Local energies of the spin-1 XXZ chain

Each site n ∈ ℤ has a spin Sₙ of length 1 (ħ = 1), and

H = Σₙ [SˣₙSˣₙ₊₁ + SʸₙSʸₙ₊₁ + 1.5 SᶻₙSᶻₙ₊₁].

Bound the ground-state energy per site, e, by Barta's inequality with Jastrow functions.

Bounds are rounded outwards (lower ones down, upper ones and ⟨H⟩ up), but a fraction's decimal after ≈ is rounded to the nearest. Gaps come from the printed bounds.

Turning S₁, S₃, … by π about z leaves no positive off-diagonal element. The ground state is then nonnegative, so for any ψ > 0, e is an average of the local energy Hψ/ψ per site over configurations, and at least its minimum. For spins of length s and z component m, put ψ = φ Π √binomial(2s, s + m). A step from m to m ± 1 then contributes s ∓ m in place of a square root. In patterns, +, 0 and − are m = 1, 0 and −1.

For φ = 1 the local energy is 1.5 on the repeated pattern +, −1 on 0, −3.5 on +−, −1/6 on ++0, −11/6 on ++− and −2.25 on +0+−, and a search of all patterns finds nothing lower than −3.5.

For φ = Πₙ u^((Sᶻₙ)²), lowering Sᶻₙ and raising Sᶻₙ₊₁ multiplies φ by u^(−2Sᶻₙ + 2Sᶻₙ₊₁ + 2) (with the values before the move).

pattern | local energy | at u = 3/2
+ | 1.5 | 1.5000
0 | −u² | −2.2500
+0 | −1 | −1.0000
+− | −1.5 − 2u⁻² | −2.3889
+0+− | −1.25 − u⁻² | −1.6944

Each piece of the local energy depends on at most two consecutive spins, so a configuration is a path through overlapping words, and the lowest is a cycle. The table shows a few, including the lowest from a search of them all, the pattern +−, so e ≥ −43/18 ≈ −2.3889. In units of 1/36, the pieces that depend on a word's last spin and on none later add up to 54 on ++, −36 on +0, −86 on +−, −36 on 0+, −81 on 00, −36 on 0−, −86 on −+, −36 on −0, 54 on −−. Each is at least −86.

For φ = Πₙ u^(SᶻₙSᶻₙ₊₁), lowering Sᶻₙ and raising Sᶻₙ₊₁ multiplies φ by u^(−Sᶻₙ₋₁ + Sᶻₙ − Sᶻₙ₊₁ + Sᶻₙ₊₂ − 1).

pattern | local energy | at u = 5/9
+ | 1.5 | 1.5000
0 | −u⁻¹ | −1.8000
+0 | −u | −0.5556
+− | −1.5 − 2u³ | −1.8429
+00− | −0.375 − 0.125u⁻³ − 1.125u | −1.7290

With words of four spins, the search finds no cycle below the pattern +−, so e ≥ −2687/1458 ≈ −1.8429.

For φ = Πₙ u^((Sᶻₙ)²) v^(SᶻₙSᶻₙ₊₁) w^(SᶻₙSᶻₙ₊₂) t^(SᶻₙSᶻₙ₊₃), lowering Sᶻₙ and raising Sᶻₙ₊₁ multiplies φ by u^(−2Sᶻₙ + 2Sᶻₙ₊₁ + 2) v^(−Sᶻₙ₋₁ + Sᶻₙ − Sᶻₙ₊₁ + Sᶻₙ₊₂ − 1) w^(−Sᶻₙ₋₂ + Sᶻₙ₋₁ − Sᶻₙ₊₂ + Sᶻₙ₊₃) t^(−Sᶻₙ₋₃ + Sᶻₙ₋₂ − Sᶻₙ₊₃ + Sᶻₙ₊₄).

pattern | local energy | at u = 6/7, v = 3/7, w = 4/5, t = 6/7
+ | 1.5 | 1.5000
0 | −u²v⁻¹ | −1.7143
+0 | −vw⁻²t² | −0.4920
+− | −1.5 − 2u⁻²v³w⁻⁴t⁴ | −1.7824
++−−+− | −0.5 − (1/3)(u⁻²v⁻¹w⁴t⁻⁴ + u⁻²v³t⁻⁴) − (2/3)u⁻²v | −1.7584
++0−−00 | 3/7 − (2/7)(v⁻²wt + v⁻¹t) − (1/14)(u²v⁻³t² + u²vt⁻²) | −1.7299

With words of eight spins, the search finds no cycle below the pattern +−, so e ≥ −1.7824.

A matrix-product state of bond dimension 32 gives e ≤ −1.736. Each row below optimizes one factor for every product of z components of its type and of even degree. The factors printed above were simplified, so a row of the same type can do better. A gap is the distance to −1.736 as a fraction of |e| ≈ 1.736.

products | factors | e ≥ | gap | some lowest patterns | ⟨H⟩ in ψ | time
one site | 1 | −2.351 | 35% | 0, +− | −0.837 | 0.01 s
pairs, distance ≤ 1 | 2 | −1.828 | 5.3% | 0, +−, ++−− | −1.503 | 0.01 s
pairs, distance ≤ 2 | 3 | −1.828 | 5.3% | 0, +−, ++−− | −1.384 | 0.01 s
pairs, distance ≤ 3 | 4 | −1.780 | 2.5% | +−, ++−−+−, ++0−−00 | −1.558 | 0.03 s
pairs, distance ≤ 4 | 5 | −1.778 | 2.4% | +−, ++−−, ++−−+− | not computed | 0.2 s
degree ≤ 4, distance ≤ 2 | 8 | −1.809 | 4.2% | 0, +−, ++−− | −1.392 | 0.02 s
degree ≤ 4, distance ≤ 3 | 17 | −1.762 | 1.5% | 0, +−, +++−−− | −1.604 | 0.2 s

So local energies and that state give −1.762 ≤ e ≤ −1.736. The lower bound comes from the optimized factors of the row “degree ≤ 4, distance ≤ 3”, by a separate certificate that is not printed. For comparison, locally translation-invariant density matrices on five spins give e ≥ −1.757 (0.2 s), a gap of 0.021, which is 1.2 times narrower than the 0.026 of local energies. Altogether, with those density matrices, −1.757 ≤ e ≤ −1.736.